Free energy of the hard-core lattice gas on the dual bow-tie lattice with two types of bond

The infinite dual bow-tie lattice has sites A, B and C in each cell (x,y). With a bare letter meaning cell 0, the bonds of type 1 are the translates of A–B, A–B(1,0) and A–C(0,−1); those of type 2 are the translates of B–C and B–C(−1,0). Each site holds n = 0 or 1 particles. The Boltzmann weight has a factor (1 − nᵢnⱼ) for each bond of type 1, (2/3)^(nᵢnⱼ) for each bond of type 2 and (2/3)^nᵢ for each site. Z sums these weights on a box of N sites with free boundaries. Bound p = lim (ln Z)/N, which is −βf per site.

Bounds are rounded outwards (lower ones down, upper ones up). Gaps and percentages come from the printed numbers.

Give the states 0, 1 independent probabilities (1, 0) on A; (2/3, 1/3) on B and C, which breaks no exclusion. By Gibbs–Bogoliubov, p is at least any state's entropy plus its mean log weight, here 0.42434 + (2/27) ln(2/3) + (2/9) ln(2/3), so p ≥ 0.3042.

Order the sites by y, then x, then letter, and write the weight as a product of one factor W per site, which depends on that site and on a few earlier ones, its shield. Summing over the last site turns its W into a number R(shield), and so on backwards, so each site multiplies Z by between min R and max R. Moving a positive factor from some sites in one W to their translates in another leaves p unchanged, and can make R more even. Each site is numbered 0, and its shield 1, 2, … is the first k of its list, but always includes those before the semicolon, with which it interacts.
A: C(0,−1); A(−1,0), C(−1,0), C(1,−1), C(2,−1), C(3,−1), C(−2,0), C(4,−1), C(−3,0), C(5,−1)
B: A, C(−1,0), A(−1,0); C(1,−1), C(2,−1), C(−2,0), C(3,−1), C(−3,0), C(4,−1), C(−4,0)
C: B; A, C(1,−1), C(−1,0), C(2,−1), C(−2,0), C(3,−1), C(−3,0), C(4,−1), C(−4,0)
States that break an exclusion within the shield cannot occur, and are left out.

With nothing moved, only the sites that interact with site 0 matter.
A: W = (1 − n₀n₁) · (2/3)^n₀, so R(0) = 1 + 2/3 = 5/3, R(1) = 1.
B: W = (1 − n₀n₁)(1 − n₀n₃) · (2/3)^(n₀ + n₀n₂), so R(000) = 1 + 2/3 = 5/3, R(010) = 1 + 4/9 = 13/9, and otherwise R = 1.
C: W = (2/3)^(n₀ + n₀n₁), so R(0) = 1 + 2/3 = 5/3, R(1) = 1 + 4/9 = 13/9.
Hence 1 × 1 × 13/9 ≤ e^(3p) ≤ 5/3 × 5/3 × 5/3, and 0.122 ≤ p ≤ 0.511.

At k = 1, move factors from 1 of A to 0 of C; 1 of B to 0 of A; 3 of B to 0 of A and 1 of C to 0 of B.
A: W = (1 − n₀n₁) · (2/3)^n₀ · (17/12)^n₁ · (15/19)^(2n₀), so R(0) = 1 + 150/361 = 511/361, R(1) = 17/12.
B: W = (1 − n₀n₁)(1 − n₀n₃) · (2/3)^(n₀ + n₀n₂) · (19/15)^(n₁ + n₃) · (17/19)^n₀, so R(000) = 1 + 34/57 = 91/57, R(010) = 1 + 68/171 = 239/171, R(101) = R(111) = 361/225, and otherwise R = 19/15.
C: W = (2/3)^(n₀ + n₀n₁) · (12/17)^n₀ · (19/17)^n₁, so R(0) = 1 + 8/17 = 25/17, R(1) = 19/17 + 304/867 = 1273/867.
Hence 511/361 × 19/15 × 1273/867 ≤ e^(3p) ≤ 17/12 × 361/225 × 25/17, and 0.322 ≤ p ≤ 0.403.

At k = 2, move factors from 2 of A to 0 of A; 1 of A to 0 of C; 1 of B to 0 of A; 3 of B to 0 of A; 2 of B to 0 of C; 1 of C to 0 of B and 1,3 of B to 0,2 of A.
A: W = (1 − n₀n₁) · (2/3)^(3n₀ − n₀n₂) · (18/17)^(n₀ − n₂) · (25/18)^n₁, so R(00) = 1 + 16/51 = 67/51, R(01) = R(10) = 17/18 + 4/9 = 25/18, R(11) = 425/324.
B: W = (1 − n₀n₁)(1 − n₀n₃) · (2/3)^(n₀ + n₀n₂ − n₁ + n₁n₃ − n₃) · (31/29)^n₂ · (26/29)^n₀, so R(000) = 1 + 0.598 = 1.598, R(001) = R(100) = R(101) = 1.500, R(010) = 1.069 + 0.426 = 1.495, R(011) = R(110) = R(111) = 1.603.
C: With the exclusion already obeyed on 1–2, W = (2/3)^(n₀ + n₀n₁) · (18/25)^n₀ · (29/31)^n₀ · (29/26)^n₁, so R(00) = R(01) = 1 + 0.449 = 1.449, R(10) = 1.115 + 0.334 = 1.449.
Hence, rounding outwards, 425/324 × 1.494 × 1.449 ≤ e^(3p) ≤ 25/18 × 1.604 × 1.450, and 0.347 ≤ p ≤ 0.391.

Next, arbitrary moved factors are optimized for each side separately, the lower one by a local search. The upper bound is then the Markov entropy decomposition, which replaces the entropy per site by that of a site given its shield. Gaps are relative to Δ ≈ 0.369, the midpoint of the best bounds.
k | shield states | p ≥ | p ≤ | gap/Δ | time
1 | 12 | 0.360 | 0.399 | 11% | 0.1 s
2 | 15 | 0.362 | 0.375 | 3.5% | 0.1 s
3 | 22 | 0.3643 | 0.3711 | 1.8% | 0.1 s
4 | 44 | 0.36849 | 0.36909 | 0.16% | 0.1 s
6 | 176 | 0.368860 | 0.368894 | 0.0092% | 0.3 s
8 | 704 | 0.3688749 | 0.3688774 | 0.00068% | 1 s
10 | 2,816 | 0.36887597 | 0.36887616 | 5.1×10⁻⁵% | 31 s

Adding C(1,−1) for A, C(1,−1) for B and C(−1,0) for C at k = 4 divides the gap by 11, while adding C(−1,0) for A and C(1,−1) for C at k = 3 removes 48% of it. The Bethe approximation, 0.36874, lies 0.037% of Δ below the best lower bound. At k = 6, the upper bound is 0.511 with nothing moved, 0.3981 with one-site factors, 0.369808 with pairs, 0.368899 with triples and 0.368894 with four-site factors, as with all factors.

The local distribution that attains the k = 10 upper bound has, uncertified, ⟨nᵢnⱼ⟩ = 0.055 on type 2 and ⟨nᵢ⟩ = 0.237, against 0.111 and 0.222 in the product state. With the weight (2/3)^(nᵢ) changed to w^(nᵢ), w = 1000/1503 gives p ≤ 0.36840262 and w = 167/250 gives p ≤ 0.36935011. As p is convex in ln w, with slope ⟨nᵢ⟩, chords to p ≥ 0.36887597 prove 0.23691 ≤ ⟨nᵢ⟩ ≤ 0.23731, averaged over sites.